Bounds on the addition energy of a seven-site cluster with nine bonds in the Hubbard model

The seven sites have one orbital each, and the nine bonds are 1–2–…–7, 1–4, 1–7 and 3–7. The Hamiltonian is H = −t Σ hᵢⱼ + U Σ nᵢ↑nᵢ↓, where hᵢⱼ = Σσ (c†ᵢσ cⱼσ + h.c.) hops along a bond. Here t = 1 and U = 4, so energies are in units of t.

E(N) is the lowest energy of this finite lattice model with N electrons and any spin. We bound Δ = E(5) + E(3) − 2E(4).

Bounds are rounded outwards (lower ones down, upper ones up). Differences and percentages come from the printed numbers.

The one-electron levels are −2.674, −1.134, −0.618, 0, 0.259, 1.618 and 2.549, so four free electrons close a shell below a gap of 0.516. Site by site, the frontier orbitals are (0.25, 0.44, 0.25, −0.08, −0.58, −0.58, −0.08) at −1.134 and (0, 0, 0, 0.60, 0.37, −0.37, −0.60) at −0.618.

energy | N = 3 | N = 4 | N = 5 | second difference
free electrons | −6.482 | −7.616 | −8.234 | 0.516
least interaction energy | 0 | 0 | 0 | 0
best determinant found (upper bounds) | −5.507 | −5.652 | −5.097 | 0.700
numerical eigenvector (upper bounds) | −5.856 | −6.180 | −5.983 | 0.521

The numerical eigenvectors have spins 1/2, 0 and 1/2. To prove Δ > 0, lower bounds on E(3) and E(5) must add up to more than 2×(−6.180) = −12.360. For each N we minimize ⟨H⟩ over moments for which ⟨A†B⟩ is a positive semidefinite matrix and ⟨A†(Σnᵢ − N)⟩ = 0, averaging over the four permutations of the sites that preserve H, and verify the dual solution in interval arithmetic. For N = 3 and 5 every multiplet has a member with total Sᶻ = ½, so that is fixed too. Operators that lead to an impossible sector are set to annihilate the state. Rung 0 draws A and B from 1, cᵢσ, nᵢ, nᵢ↑nᵢ↓, cᵢ↑cᵢ↓ and the spins Sᵢ, and each later rung adds a family, all together with adjoints, spin-rotated images and i ↔ j.

rung | added | most moments | seconds | E(3) ≥ | E(4) ≥ | E(5) ≥ | Δ ≥ | Δ ≤
0 | – | 133 | 0.2 | −6.482 | −7.616 | −8.234 | −2.356 | 3.393
1 | nᵢ↓cᵢ↑ on the 7 sites | 187 | 0.2 | −6.012 | −6.798 | −6.778 | −0.430 | 1.757
2 | Sᶻᵢcⱼ↑ + S⁻ᵢcⱼ↓ on the 9 bonds | 395 | 0.6 | −5.934 | −6.463 | −6.303 | 0.123 | 1.087
3 | Sᶻᵢcₖ↑ + S⁻ᵢcₖ↓ on the 10 pairs i, k two bonds apart | 789 | 1.4 | −5.883 | −6.332 | −6.158 | 0.319 | 0.825
4 | nᵢcⱼ↑ on the 9 bonds | 1171 | 3.8 | −5.868 | −6.307 | −6.125 | 0.367 | 0.775
5 | c†ⱼ↓cᵢ↑cᵢ↓ on the 9 bonds | 1629 | 8.2 | −5.861 | −6.288 | −6.093 | 0.406 | 0.737
6 | c†c and cc on all 21 pairs (the D, Q and G conditions) | 1916 | 13 | −5.857 | −6.226 | −6.056 | 0.447 | 0.613

Rung 2 is the first to prove Δ > 0. By the last, four electrons are favoured over both 3 and 5 for every chemical potential between −6.180 + 5.857 = −0.323 and −6.056 + 6.180 = 0.124. Rung 6 shows that the determinants' 0.700 is too high. The last brackets on the three energies are 0.001, 0.046 and 0.073 wide, which makes that on Δ 0.166 wide, or 32% of the trial states' |Δ|.

Rung 6 gives these bounds when it is told less about the sector.

rung 6 with | E(3) ≥ | E(4) ≥ | E(5) ≥ | Δ ≥ | Δ ≤
no condition on Sᶻ | −5.862 | −6.226 | −6.089 | 0.409 | 0.613
only ⟨Σnᵢ⟩ = N | −5.863 | −6.229 | −6.092 | 0.405 | 0.619

These are some of the last rung's uncertified moments, with the symmetry-averaged trial states' in brackets.

moment | N = 3 | N = 4 | N = 5
⟨n₁⟩ | 0.452 (0.452) | 0.511 (0.527) | 0.573 (0.556)
⟨n₂⟩ | 0.413 (0.413) | 0.578 (0.602) | 0.686 (0.678)
⟨n₄⟩ | 0.378 (0.378) | 0.499 (0.439) | 0.774 (0.781)
⟨n₅⟩ | 0.463 (0.463) | 0.702 (0.733) | 0.810 (0.824)
Σ⟨nᵢ↑nᵢ↓⟩ | 0.091 (0.091) | 0.156 (0.190) | 0.288 (0.328)

Around other electron numbers, rung 6 gives:

N | E(N) ≥ | E(N) ≤ | Δ ≥ | trial Δ | Δ ≤
2 | −4.954 | −4.953 | – | – | –
3 | −5.857 | −5.856 | 0.532 | 0.579 | 0.581
4 | −6.226 | −6.180 | 0.447 | 0.521 | 0.613
5 | −6.056 | −5.983 | 0.308 | 0.562 | 0.708
6 | −5.432 | −5.224 | 0.087 | 0.279 | 0.695
7 | −4.305 | −4.186 | 1.210 | 1.488 | 1.726
8 | −1.730 | −1.660 | – | – | –